Be²⁺ in a plasma of screening length 25/2

In atomic units and in the continuum, two electrons around a fixed nucleus have H = Σ (pᵢ²/2 − 4y(rᵢ)) + Σ y(rᵢⱼ), with y = e^(−0.08r)/r and one pair. Bound the lowest energy E.

Final and intermediate bounds are rounded outwards (lower ones down, upper ones up). Gaps come from the printed bounds.

1. Hulthén's potential. The s levels of Hulthén's −4δ/(e^(δr) − 1) are −(4/k − kδ/2)₊²/2, for k = 1, 2, …. The same formula with k > ℓ bounds the others, as lowering the centrifugal 1/r² to δ²/(4 sinh²(δr/2)) keeps it solvable. With δ = 0.08 that potential lies below −4y, so without repulsion E ≥ −2·3.96²/2 ≥ −15.682.
δ = 0.16 fits better: with x = 0.08r, y exceeds δ/(e^(δr) − 1) by 0.08e^(−x)(1/x − 1/sinh x) ≤ 0.08x·e^(−x)/6 < 0.08/16. That costs at most 0.02 a particle, and E ≥ −2·(3.92²/2 + 0.02) ≥ −15.407.

2. Bazley's projection. That potential's ground state is (e^(−3.92r) − e^(−4.08r))/r, at −7.6832, and everything else lies at least 5.9904 higher. In it
⟨e^(0.08r)⟩ = (1/7.76 − 2/7.92 + 1/8.08)/(1/7.84 − 2/8 + 1/8.16) ≤ 1.031,
⟨r·e^(0.08r)⟩ = (1/7.76² − 2/7.92² + 1/8.08²)/(1/7.84 − 2/8 + 1/8.16) ≤ 0.3905.
As 1/y(r₁₂) ≤ (r₁ + r₂)e^(0.08(r₁ + r₂)), Cauchy–Schwarz makes y(r₁₂) at least 1/(2·1.031·0.3905) ≥ 1.241 times the projector on two such orbitals. With n particles in the orbital, the extra energy is at least 1.241 (n = 2), 5.9904 (n = 1) or 2·5.9904 (n = 0). So E ≥ −15.407 + 1.241 = −14.166.

3. Trial states. In e^(−4r), ⟨y(r)⟩ = 4·4³/8.08² ≥ 3.92118. The distance u = r₁₂ has the density (32u² + 256u³ + 2048u⁴/3)e^(−8u), so ⟨y(r₁₂)⟩ = 4³/(2·8.08²) + 2·4⁴/8.08³ + 4·4⁵/8.08⁴ ≤ 2.4218. Hence E ≤ 2·(4²/2 − 4·3.92118) + 2.4218 ≤ −12.947.
In e^(−3.7r), ⟨y(r)⟩ = 4·3.7³/7.48² ≥ 3.62127 and ⟨y(r₁₂)⟩ = 3.7³/(2·7.48²) + 2·3.7⁴/7.48³ + 4·3.7⁵/7.48⁴ ≤ 2.2344. Hence E ≤ 2·(3.7²/2 − 4·3.62127) + 2.2344 ≤ −13.045.

Result: −14.166 ≤ E ≤ −13.045. Relative to the trial state's total binding, 13.045, the gaps are 20.2% (δ = 0.08), 18.1% (δ = 0.16) and 8.6% (Bazley). With one particle fewer the energy is at least −(7.6832 + 0.02) ≥ −7.704, so the last one is bound by at least 5.341.

Second case. Two electrons around a fixed nucleus have H = Σ (pᵢ²/2 − 4y(rᵢ)) + Σ y(rᵢⱼ), with y = e^(−0.2r)/r and one pair.

1. Hulthén's potential. With δ = 0.2 that potential lies below −4y, so without repulsion E ≥ −2·3.9²/2 = −15.21.
δ = 0.4 fits better: with x = 0.2r, y exceeds δ/(e^(δr) − 1) by 0.2e^(−x)(1/x − 1/sinh x) ≤ 0.2x·e^(−x)/6 < 0.2/16. That costs at most 0.05 a particle, and E ≥ −2·(3.8²/2 + 0.05) = −14.54.

2. Bazley's projection. That potential's ground state is (e^(−3.8r) − e^(−4.2r))/r, at −7.22, and everything else lies at least 5.94 higher. In it
⟨e^(0.2r)⟩ = (1/7.4 − 2/7.8 + 1/8.2)/(1/7.6 − 2/8 + 1/8.4) ≤ 1.080,
⟨r·e^(0.2r)⟩ = (1/7.4² − 2/7.8² + 1/8.2²)/(1/7.6 − 2/8 + 1/8.4) ≤ 0.4158.
As 1/y(r₁₂) ≤ (r₁ + r₂)e^(0.2(r₁ + r₂)), Cauchy–Schwarz makes y(r₁₂) at least 1/(2·1.080·0.4158) ≥ 1.113 times the projector on two such orbitals. With n particles in the orbital, the extra energy is at least 1.113 (n = 2), 5.94 (n = 1) or 2·5.94 (n = 0). So E ≥ −14.54 + 1.113 = −13.427.

3. Trial states. In e^(−4r), ⟨y(r)⟩ = 4·4³/8.2² ≥ 3.80725. The distance u = r₁₂ has the density (32u² + 256u³ + 2048u⁴/3)e^(−8u), so ⟨y(r₁₂)⟩ = 4³/(2·8.2²) + 2·4⁴/8.2³ + 4·4⁵/8.2⁴ ≤ 2.3105. Hence E ≤ 2·(4²/2 − 4·3.80725) + 2.3105 ≤ −12.147.
In e^(−3.7r), ⟨y(r)⟩ = 4·3.7³/7.6² ≥ 3.50782 and ⟨y(r₁₂)⟩ = 3.7³/(2·7.6²) + 2·3.7⁴/7.6³ + 4·3.7⁵/7.6⁴ ≤ 2.1238. Hence E ≤ 2·(3.7²/2 − 4·3.50782) + 2.1238 ≤ −12.248.

Result: −13.427 ≤ E ≤ −12.248. Relative to the trial state's total binding, 12.248, the gaps are 24.2% (δ = 0.2), 18.7% (δ = 0.4) and 9.6% (Bazley). With one particle fewer the energy is at least −(7.22 + 0.05) = −7.27, so the last one is bound by at least 4.978.

Third case. Two electrons around a fixed nucleus have H = Σ (pᵢ²/2 − 4y(rᵢ)) + Σ y(rᵢⱼ), with y = e^(−0.4r)/r and one pair.

1. Hulthén's potential. With δ = 0.4 that potential lies below −4y, so without repulsion E ≥ −2·3.8²/2 = −14.44.
δ = 0.8 fits better: with x = 0.4r, y exceeds δ/(e^(δr) − 1) by 0.4e^(−x)(1/x − 1/sinh x) ≤ 0.4x·e^(−x)/6 < 0.4/16. That costs at most 0.1 a particle, and E ≥ −2·(3.6²/2 + 0.1) = −13.16.

2. Bazley's projection. That potential's ground state is (e^(−3.6r) − e^(−4.4r))/r, at −6.48, and everything else lies at least 5.76 higher. In it
⟨e^(0.4r)⟩ = (1/6.8 − 2/7.6 + 1/8.4)/(1/7.2 − 2/8 + 1/8.8) ≤ 1.168,
⟨r·e^(0.4r)⟩ = (1/6.8² − 2/7.6² + 1/8.4²)/(1/7.2 − 2/8 + 1/8.8) ≤ 0.4644.
As 1/y(r₁₂) ≤ (r₁ + r₂)e^(0.4(r₁ + r₂)), Cauchy–Schwarz makes y(r₁₂) at least 1/(2·1.168·0.4644) ≥ 0.9217 times the projector on two such orbitals. With n particles in the orbital, the extra energy is at least 0.9217 (n = 2), 5.76 (n = 1) or 2·5.76 (n = 0). So E ≥ −13.16 + 0.9217 ≥ −12.239.

3. Trial states. In e^(−4r), ⟨y(r)⟩ = 4·4³/8.4² ≥ 3.62811. The distance u = r₁₂ has the density (32u² + 256u³ + 2048u⁴/3)e^(−8u), so ⟨y(r₁₂)⟩ = 4³/(2·8.4²) + 2·4⁴/8.4³ + 4·4⁵/8.4⁴ ≤ 2.1401. Hence E ≤ 2·(4²/2 − 4·3.62811) + 2.1401 ≤ −10.884.
In e^(−3.7r), ⟨y(r)⟩ = 4·3.7³/7.8² ≥ 3.33024 and ⟨y(r₁₂)⟩ = 3.7³/(2·7.8²) + 2·3.7⁴/7.8³ + 4·3.7⁵/7.8⁴ ≤ 1.9556. Hence E ≤ 2·(3.7²/2 − 4·3.33024) + 1.9556 ≤ −10.996.

Result: −12.239 ≤ E ≤ −10.996. Relative to the trial state's total binding, 10.996, the gaps are 31.3% (δ = 0.4), 19.7% (δ = 0.8) and 11.3% (Bazley). With one particle fewer the energy is at least −(6.48 + 0.1) = −6.58, so the last one is bound by at least 4.416.